Ground-state energy in 12 dimensions of matter with the Riesz repulsion 1/r¹⁴

Identical classical particles lie in 12 dimensions at mean density 1, with the pair energy v(r) = 1/r¹⁴. Bound e₀, the infimum of the energy per particle e over all periodic configurations, with any cell and any number of particles in it.

Bounds are rounded outwards (lower ones down, upper ones up). Gaps come from the printed bounds.

The potential is a mixture of Gaussians, v = ∫ exp(−τr²) dμ with dμ = τ⁶ dτ/Γ(7). Each is positive and has a positive transform, so it contributes at least the larger of 0 and [(π/τ)⁶ − 1]/2. So split v at τ = π into the narrow part s = Γ(7, πr²)/(Γ(7) r¹⁴) and the wide part w, with ŵ(k) = ∫₀^π (π/τ)⁶ exp(−π²k²/τ) dμ. Poisson summation gives
e = b + ½ Σ n s(r) + ½ Σ m ŵ(k),
where n is the mean number of partners at distance r, m ≥ 0 is the Bragg intensity at |k| > 0 (1 for each reciprocal vector of a lattice), and transforms use exp(−2πik·x). Both sums are nonnegative, as in Onsager's argument, so e₀ ≥ b = [ŵ(0) − w(0)]/2 ≈ (4.19485 − 0.59926)/2, which rounds down to 1.79779.

Crystals, with both sums taken over all shells and their tails bounded:
crystal | first two r (n) | ½ Σ n s | first two k (m) | ½ Σ m ŵ | e, at most
Coxeter–Todd | 1.52 (756), 1.861 (4032) | 0.476 | 1.52 (756), 1.861 (4032) | 0.137 | 2.411
D₁₂⁺ | 1.414 (264), 1.732 (2048) | 0.6673 | 1.414 (264), 1.732 (2048) | 0.1633 | 2.629
D₁₂ | 1.335 (264), 1.888 (7944) | 1.592 | 1.059 (24), 1.498 (264) | 0.363 | 3.753
D₁₂* | 1.059 (24), 1.498 (264) | 5.2484 | 1.335 (264), 1.888 (7944) | 0.2961 | 7.343
ℤ¹² | 1 (24), 1.414 (264) | 12.162 | 1 (24), 1.414 (264) | 0.610 | 14.570

The sums can't both be small. For any radial Schwartz function g, Σ n g(r) − Σ m ĝ(k) = ĝ(0) − g(0), so g ≤ s and ĝ ≥ −ŵ give Cohn and Kumar's bound e₀ ≥ b + [ĝ(0) − g(0)]/2. One shell, the same in r and k, satisfies this identity for every cubic in x = πr² times e⁻ˣ if x² − 12x + 28 = 0 and n = m = eˣ/((1/3)x − 1). The larger root is x = 8.828, so r = 1.6764 and n = 3513.2. A cubic can thus gain at most (3513.2/2)(0.00016103 + 5.7614×10⁻⁵), which rounds up to 0.385. With x = πr² and y = πk², the transform takes x, x², x³ times e⁻ˣ to 6 − y, 42 − 14y + y², 336 − 168y + 24y² − y³ times e⁻ʸ. So
g = (0.135 + 0.0386x + 0.0544x² − 0.0053x³) e⁻ˣ has
ĝ = (0.8706 + 0.0902y − 0.0728y² + 0.0053y³) e⁻ʸ.
Interval arithmetic proves both inequalities for this pair, which gains 0.3678: e₀ ≥ 2.16.

Optimized polynomials, verified in the same way. Gaps are relative to the upper bound. The shells (uncertified) are the first with a weight over 0.001 in the relaxed optimum, the cheapest n, m ≥ 0 that obey Poisson's formula to that degree. No configuration need have them.
degree | r (n) | k (m) | lower bound | gap | seconds
3 | 1.676 (3513) | 1.676 (3513) | 2.181 | 9.5% | 0.07
7 | 1.611 (1930), 2.229 (6.98×10⁴) | 1.611 (1930), 2.229 (69759) | 2.275 | 5.6% | 0.1
11 | 1.595 (1646), 2.153 (3.92×10⁴) | 1.595 (1646), 2.153 (3.92×10⁴) | 2.300 | 4.6% | 0.1
19 | 1.589 (1551), 2.123 (3.07×10⁴) | 1.589 (1551), 2.123 (3.07×10⁴) | 2.308 | 4.3% | 0.1
31 | 1.588 (1540), 2.119 (2.97×10⁴) | 1.588 (1540), 2.119 (2.97×10⁴) | 2.309 | 4.2% | 0.2
So 2.309 ≤ e₀ ≤ 2.411.

On the Coxeter–Todd crystal, the slack n (s − g)/2 or m (ŵ + ĝ)/2 of the last g is shared as 26.4% at r = 1.52, 29.7% at r = 1.861, 0.4% at r = 2.149, 14.2% at k = 1.52, 23.0% at k = 1.861, 0.3% at k = 2.149 and 6.0% farther out.

With the g of degree 31, Σ n (s − g) is at most twice the gap of 0.102 in any configuration at least as good as the best crystal here. For r ≤ 1.25, s − g ≥ 0.022, so a particle averages at most 9.3 partners there, where an ideal gas has 19.